A one-dimensional cluster A₂BC with contact forces

The real line holds two bosons A of mass 3, one particle B of mass 4 and one particle C of mass 3. H = Σpᵢ²/2mᵢ + Σgᵢⱼδ(xᵢ − xⱼ) over six pairs (ħ = 1), where g(AA) = −2, g(AB) = −2, g(AC) = −1 and g(BC) = −1. Is A₂BC stable, and where is the bottom E of its spectrum?

Decimal bounds, including those on the margin of stability, are rounded outwards (lower ones down, upper ones up). Percentages come from the printed bounds.

A pair of reduced mass μ has the cusp exp(−κ|x|), with κ = −μg: κ(AA) = 2 × 3/2 = 3, κ(AB) = 2 × 12/7 = 24/7, κ(AC) = 1 × 3/2 = 3/2 and κ(BC) = 1 × 12/7 = 12/7. So A₂ is bound at −½ × 3 × 2 = −3, AB is bound at −½ × 24/7 × 2 = −24/7, AC is bound at −½ × 3/2 × 1 = −3/4 and BC is bound at −½ × 12/7 × 1 = −6/7.

Hall–Post: the internal kinetic energy is the sum of the pairs' relative ones with weights (mᵢ + mⱼ)/13, and each weight divides that pair's energy. That gives E ≥ −3/(6/13) − 2 × (24/7)/(7/13) − 2 × (3/4)/(6/13) − (6/7)/(7/13) = −4719/196 ≥ −24.0766.

Barta: E is at least the least Hψ/ψ of any positive ψ. The product ψ of the six cusps cancels every δ, and decays in each gap at the rate a = Σκ of the pairs spanning it. With vᵢ = −∂ᵢ ln ψ/mᵢ, the six orderings up to reflection have
ordering | a | v | Hψ/ψ = −Σ½mv² | probability
AABC | 111/14, 69/7, 33/7 | −37/14, −9/14, 9/7, 11/7 | −4107/392 − 243/392 − 162/49 − 363/98 = −507/28 | 0.2133
AACB | 111/14, 69/7, 60/7 | −37/14, −9/14, 3/7, 15/7 | −4107/392 − 243/392 − 27/98 − 450/49 = −4029/196 | 0.1173
ABAC | 111/14, 135/14, 33/7 | −37/14, −3/7, 23/14, 11/7 | −4107/392 − 18/49 − 1587/392 − 363/98 = −3645/196 | 0.2181
ABCA | 111/14, 135/14, 111/14 | −37/14, −3/7, 4/7, 37/14 | −4107/392 − 18/49 − 24/49 − 4107/392 = −4275/196 | 0.1297
ACAB | 111/14, 135/14, 60/7 | −37/14, −4/7, 5/14, 15/7 | −4107/392 − 24/49 − 75/392 − 450/49 = −3987/196 | 0.1199
BAAC | 60/7, 135/14, 33/7 | −15/7, −5/14, 23/14, 11/7 | −450/49 − 75/392 − 1587/392 − 363/98 = −3357/196 | 0.2017
The least value, in ABCA, proves E ≥ −4275/196 ≥ −21.8113. The probabilities go as 1/Πa, and averaging with their unrounded values gives E ≤ −19.0519.

The v need not be a gradient. Squaring ∂ᵢ + mᵢvᵢ proves E ≥ −max Σ½mv² whenever the separation speeds of two neighbours, before and after their exchange, add up to at least −2g: 4 for AA, 4 for AB, 2 for AC and 2 for BC. The optimum rounds to this, with v reversed and negated in mirror images.
ordering | v | Σ½mv²
AABC | −2.69, −0.69, 1.25, 1.72 | 19.1309
AACB | −2.59, −0.59, 0.49, 2.02 | 19.10525
ABAC | −2.63, −0.5, 1.56, 1.75 | 19.1195
ABCA | −2.51, −0.39, 0.61, 2.42 | 19.0971
ACAB | −2.47, −0.65, 0.27, 2.15 | 19.13945
BAAC | −2.26, −0.39, 1.61, 1.79 | 19.13765
In ABAC, for instance, AB has 2.13 + 1.87 = 4 with BAAC, BA has 2.06 + 1.94 = 4 with AABC and AC has 0.19 + 1.81 = 2 with ABCA. Hence E ≥ −19.13945.

For an upper bound, let the rate in a gap depend freely on the two groups that it separates: a = 7.8 for A–ABC, 8.6 for B–A₂C, 5.1 for C–A₂B, 9.9 for A₂–BC and 9.7 for AB–AC.
ordering | probability | v | Σ½mv² | contacts Σga
AABC | 0.2078 | −2.6, −0.7, 1.2, 1.7 | 18.09 | −15.6 − 19.8 − 5.1 = −40.5
AACB | 0.1232 | −2.6, −0.7, 13/30, 2.15 | 20.40 | −15.6 − 9.9 − 8.6 = −34.1
ABAC | 0.2121 | −2.6, −0.475, 23/15, 1.7 | 18.45 | −15.6 − 19.4 − 5.1 = −40.1
ABCA | 0.1387 | −2.6, −0.475, 19/30, 2.6 | 21.33 | −15.6 − 9.7 − 7.8 = −33.1
ACAB | 0.1258 | −2.6, −19/30, 11/30, 2.15 | 20.19 | −7.8 − 9.7 − 17.2 = −34.7
BAAC | 0.1924 | −2.15, −11/30, 23/15, 1.7 | 17.31 | −17.2 − 19.4 − 5.1 = −41.7
The unrounded entries give E ≤ −19.0863, and sums of 3, 8 and 24 such functions, with identical particles told apart and then symmetrized, give −19.0901, −19.0971 and −19.1000 (0.61 s).

Against E ≤ −19.1000, relative gaps are 26% for Hall–Post, 14% for Barta and 0.12% for the unrounded v, whose bound is −19.1225 (40 ms). Uncertified, the optimum's multipliers (and the trial state) give probability 0.207 (0.211) to ABAC, 0.202 (0.206) to AABC and 0.181 (0.188) to BAAC, the trial state's three likeliest orderings, while ⟨δ⟩ is 4.48 (4.47) for AA, 4.81 (4.81) for AB, 3.29 (3.28) for AC and 3.44 (3.46) for BC.

The same bound on the fragments gives thresholds of at least −13.1412 for C + A₂B, at least −6.2751 for A + ABC, at least −5.6495 for B + A₂C, −117/28 for AB + AC and −27/7 for A₂ + BC. So A₂BC is stable, by at least 5.9588, or about 31% of |E|.